Three Coulomb attractions of strengths 4, 3 and 6 between masses 1, 3 and 4

In the 3D continuum (ħ = 1), three particles with masses 1, 3 and 4 have
H = p₁²/2 + p₂²/6 + p₃²/8 − 4/r₁₂ − 3/r₁₃ − 6/r₂₃.
E is the bottom of the spectrum at zero total momentum.

Final and intermediate bounds are rounded outwards (lower ones down, upper ones up), with their coefficients rounded in the safe direction and the minima after the result to the nearest. Gaps come from the printed bounds.

1. Pairs. If the momentum k is conjugate to a separation r, then ak² − g/r is a hydrogen atom, so at least −g²/(4a). A sum of such terms is at least the sum of their minima. If each particle splits its kinetic energy equally among its pairs, they get a = 1/3, 5/16, 7/48, and E ≥ −(16/(1/3) + 9/(5/16) + 36/(7/48))/4 = −2832/35 ≥ −80.92.

2. Pairs at zero total momentum. Each of these momenta is conjugate to its pair's separation, and is squared using p₁ + p₂ + p₃ = 0:
k₁₂ = 7p₁/8 − p₂/8, k₁₂² = 7p₁²/8 + p₂²/8 − 7p₃²/64
k₁₃ = 0.9p₁ − p₃/10, k₁₃² = 0.9p₁² − 0.09p₂² + p₃²/10
k₂₃ = p₂/2 − p₃/2, k₂₃² = −p₁²/4 + p₂²/2 + p₃²/2
The kinetic energy is at least 0.386k₁₂² + 0.257k₁₃² + 0.283k₂₃², term by term:
p₁²: (7/8)·0.386 + 0.9·0.257 − (1/4)·0.283 ≤ 1/2
p₂²: (1/8)·0.386 − 0.09·0.257 + (1/2)·0.283 ≤ 1/6
p₃²: −(7/64)·0.386 + 0.1·0.257 + (1/2)·0.283 ≤ 1/8
So E ≥ −(16/0.386 + 9/0.257 + 36/0.283)/4 ≥ −50.92.

3. Local energy. The positive ψ = exp(−3r₁₂ − 2.4r₁₃ − 72r₂₃/7) cancels every 1/r, and by Barta's inequality E is at least the least value of
Hψ/ψ = −6 − 3.6 − 216/7 − 7.2·cos θ₁ − (72/7)·cos θ₂ − (216/35)·cos θ₃,
where θᵢ is the triangle's angle at i. With unit vectors eᵢ along the opposite sides, taken round the triangle, Σ wᵢ cos θᵢ = w₁w₂w₃(Σ 1/wᵢ² − |Σ eᵢ/wᵢ|²)/2. Dropping the square leaves ((72/7)·7.2/(216/35) + (72/7)·(216/35)/7.2 + 7.2·(216/35)/(72/7))/2 = 15396/1225. So E ≥ −53.03.

4. A trial state. Any state's mean energy bounds E from above. Put r₁₂ = x + y, r₁₃ = x + z, r₂₃ = y + z, with volume r₁₂r₁₃r₂₃ dx dy dz. For the weight exp(−αx − βy − γz), let Π = αβγ. In units of 1/Π³, the overlap (the integral of 1) is 2(α + β + γ)(αβ + αγ + βγ) − 4Π, and the integral of 1/r₁₂ is 2α²β² + (α + β + γ)Π. By parts, ψ = e^(−F) has ⟨p²⟩ = ⟨∇²F⟩/2. Take ψ = exp(−r₁₂ − r₁₃ − 7r₂₃/2).
ψ² has (α, β, γ) = (4, 9, 9), Π = 324 and overlap 2·22·153 − 4·324 = 5436. 1/r₁₂ gives 2·36² + 7128 = 9720, 1/r₁₃ gives 2·36² + 7128 = 9720 and 1/r₂₃ gives 2·81² + 7128 = 20250.
Then p₁² gives 9720 + 9720 = 19440, p₂² gives 9720 + (7/2)·20250 = 80595 and p₃² gives 9720 + (7/2)·20250 = 80595. The kinetic energy is (1/2)·19440 + (1/6)·80595 + (1/8)·80595 = 265815/8 and the net attraction is 4·9720 + 3·9720 + 6·20250 = 189540.
Multiplying the exponents by λ gives ⟨H⟩ ≤ 6.1124λ² − 34.867λ. At λ ≈ 2.852, E ≤ −34.867²/(4·6.1124) ≤ −49.72.

Result: −50.92 ≤ E ≤ −49.72. Relative to the trial state's total binding, 49.72, the gaps are 62.8% (equal shares), 2.4% (tuned shares) and 6.7% (local energy). A large basis gives −49.76 (uncertified), 1.16 above the lower bound and 0.04 below the upper.

In the trial state at λ = 2.852, ⟨p₁²⟩ ≈ 29.088, ⟨p₂²⟩ ≈ 120.59 and ⟨p₃²⟩ ≈ 120.59. The pair terms of step 2 then average:
12: 0.386·27.336 − 4·5.0996 ≈ −9.85, against the minimum −10.36
13: 0.257·27.385 − 3·5.0996 ≈ −8.26, against the minimum −8.75
23: 0.283·113.32 − 6·10.624 ≈ −31.67, against the minimum −31.80

Second case. Three particles with masses 1, 3 and 4 have
H = p₁²/2 + p₂²/6 + p₃²/8 − 4/r₁₂ − 4/r₁₃ − 1/r₂₃.

1. Pairs. If each particle splits its kinetic energy equally among its pairs, they get a = 1/3, 5/16, 7/48, and E ≥ −(16/(1/3) + 16/(5/16) + 1/(7/48))/4 = −928/35 ≥ −26.52.

2. Pairs at zero total momentum.
k₁₂ = 0.54p₁ − 0.46p₂, k₁₂² = 0.54p₁² + 0.46p₂² − 0.2484p₃²
k₁₃ = 0.6p₁ − 0.4p₃, k₁₃² = 0.6p₁² − 0.24p₂² + 0.4p₃²
k₂₃ = p₂/2 − p₃/2, k₂₃² = −p₁²/4 + p₂²/2 + p₃²/2
The kinetic energy is at least 0.472k₁₂² + 0.457k₁₃² + 0.118k₂₃², term by term:
p₁²: 0.54·0.472 + 0.6·0.457 − (1/4)·0.118 ≤ 1/2
p₂²: 0.46·0.472 − 0.24·0.457 + (1/2)·0.118 ≤ 1/6
p₃²: −0.2484·0.472 + 0.4·0.457 + (1/2)·0.118 ≤ 1/8
So E ≥ −(16/0.472 + 16/0.457 + 1/0.118)/4 ≥ −19.35.

3. Local energy. The positive ψ = exp(−3r₁₂ − 3.2r₁₃ − 12r₂₃/7) cancels every 1/r, and by Barta's inequality E is at least the least value of
Hψ/ψ = −6 − 6.4 − 6/7 − 9.6·cos θ₁ − (12/7)·cos θ₂ − (48/35)·cos θ₃,
where θᵢ is the triangle's angle at i. With unit vectors eᵢ along the opposite sides, taken round the triangle, Σ wᵢ cos θᵢ = w₁w₂w₃(Σ 1/wᵢ² − |Σ eᵢ/wᵢ|²)/2. Here that vector's length is at least 35/48 − 5/48 − 7/12 ≥ 0, so the cosine terms are largest on a line with particle 3 in the middle, where they give 9.6 + 12/7 − 48/35 = 348/35. So E ≥ −23.2.

4. A trial state. Take ψ = exp(−5r₁₂/2 − 3r₁₃ − 3r₂₃).
ψ² has (α, β, γ) = (11, 11, 12), Π = 1452 and overlap 2·34·385 − 4·1452 = 20372. 1/r₁₂ gives 2·121² + 49368 = 78650, 1/r₁₃ gives 2·132² + 49368 = 84216 and 1/r₂₃ gives 2·132² + 49368 = 84216.
Then p₁² gives (5/2)·78650 + 3·84216 = 449273, p₂² gives (5/2)·78650 + 3·84216 = 449273 and p₃² gives 3·84216 + 3·84216 = 505296. The kinetic energy is (1/2)·449273 + (1/6)·449273 + (1/8)·505296 = 1088032/3 and the net attraction is 4·78650 + 4·84216 + 84216 = 735680.
Multiplying the exponents by λ gives ⟨H⟩ ≤ 17.803λ² − 36.112λ. At λ ≈ 1.014, E ≤ −36.112²/(4·17.803) ≤ −18.31.

Result: −19.35 ≤ E ≤ −18.31. Relative to the trial state's total binding, 18.31, the gaps are 44.8% (equal shares), 5.7% (tuned shares) and 26.7% (local energy). A large basis gives −18.45 (uncertified).

In the trial state at λ = 1.014, ⟨p₁²⟩ ≈ 22.675, ⟨p₂²⟩ ≈ 22.675 and ⟨p₃²⟩ ≈ 25.503. The pair terms of step 2 then average:
12: 0.472·16.340 − 4·3.9147 ≈ −7.95, against the minimum −8.47
13: 0.457·18.364 − 4·4.1918 ≈ −8.37, against the minimum −8.75
23: 0.118·18.420 − 4.1918 ≈ −2.02, against the minimum −2.12

Third case. Three particles with masses 1, 3 and 4 have
H = p₁²/2 + p₂²/6 + p₃²/8 − 4/r₁₂ − 6/r₁₃ − 1/r₂₃.

1. Pairs. If each particle splits its kinetic energy equally among its pairs, they get a = 1/3, 5/16, 7/48, and E ≥ −(16/(1/3) + 36/(5/16) + 1/(7/48))/4 = −1488/35 ≥ −42.52.

2. Pairs at zero total momentum.
k₁₂ = 0.45p₁ − 0.55p₂, k₁₂² = 0.45p₁² + 0.55p₂² − 0.2475p₃²
k₁₃ = 5p₁/8 − 3p₃/8, k₁₃² = 5p₁²/8 − 15p₂²/64 + 3p₃²/8
k₂₃ = 2p₂/3 − p₃/3, k₂₃² = −2p₁²/9 + 2p₂²/3 + p₃²/3
The kinetic energy is at least 0.419k₁₂² + 0.53k₁₃² + 0.0898k₂₃², term by term:
p₁²: 0.45·0.419 + (5/8)·0.53 − (2/9)·0.0898 ≤ 1/2
p₂²: 0.55·0.419 − (15/64)·0.53 + (2/3)·0.0898 ≤ 1/6
p₃²: −0.2475·0.419 + (3/8)·0.53 + (1/3)·0.0898 ≤ 1/8
So E ≥ −(16/0.419 + 36/0.53 + 1/0.0898)/4 ≥ −29.32.

3. Local energy. The positive ψ = exp(−3r₁₂ − 4.8r₁₃ − 12r₂₃/7) cancels every 1/r, and by Barta's inequality E is at least the least value of
Hψ/ψ = −6 − 14.4 − 6/7 − 14.4·cos θ₁ − (12/7)·cos θ₂ − (72/35)·cos θ₃,
where θᵢ is the triangle's angle at i. With unit vectors eᵢ along the opposite sides, taken round the triangle, Σ wᵢ cos θᵢ = w₁w₂w₃(Σ 1/wᵢ² − |Σ eᵢ/wᵢ|²)/2. Here that vector's length is at least 7/12 − 5/72 − 35/72 ≥ 0, so the cosine terms are largest on a line with particle 2 in the middle, where they give 14.4 + 72/35 − 12/7 = 516/35. So E ≥ −36.

4. A trial state. Take ψ = exp(−3r₁₂/2 − 5r₁₃/2 − 2r₂₃).
ψ² has (α, β, γ) = (8, 7, 9), Π = 504 and overlap 2·24·191 − 4·504 = 7152. 1/r₁₂ gives 2·56² + 12096 = 18368, 1/r₁₃ gives 2·72² + 12096 = 22464 and 1/r₂₃ gives 2·63² + 12096 = 20034.
Then p₁² gives (3/2)·18368 + (5/2)·22464 = 83712, p₂² gives (3/2)·18368 + 2·20034 = 67620 and p₃² gives (5/2)·22464 + 2·20034 = 96228. The kinetic energy is (1/2)·83712 + (1/6)·67620 + (1/8)·96228 = 130309/2 and the net attraction is 4·18368 + 6·22464 + 20034 = 228290.
Multiplying the exponents by λ gives ⟨H⟩ ≤ 9.1100λ² − 31.919λ. At λ ≈ 1.752, E ≤ −31.919²/(4·9.1100) ≤ −27.95.

Result: −29.32 ≤ E ≤ −27.95. Relative to the trial state's total binding, 27.95, the gaps are 52.1% (equal shares), 4.9% (tuned shares) and 28.8% (local energy). A large basis gives −28.16 (uncertified).

In the trial state at λ = 1.752, ⟨p₁²⟩ ≈ 35.928, ⟨p₂²⟩ ≈ 29.021 and ⟨p₃²⟩ ≈ 41.299. The pair terms of step 2 then average:
12: 0.419·21.908 − 4·4.4995 ≈ −8.82, against the minimum −9.55
13: 0.53·31.140 − 6·5.5029 ≈ −16.51, against the minimum −16.98
23: 0.0898·25.130 − 4.9077 ≈ −2.65, against the minimum −2.78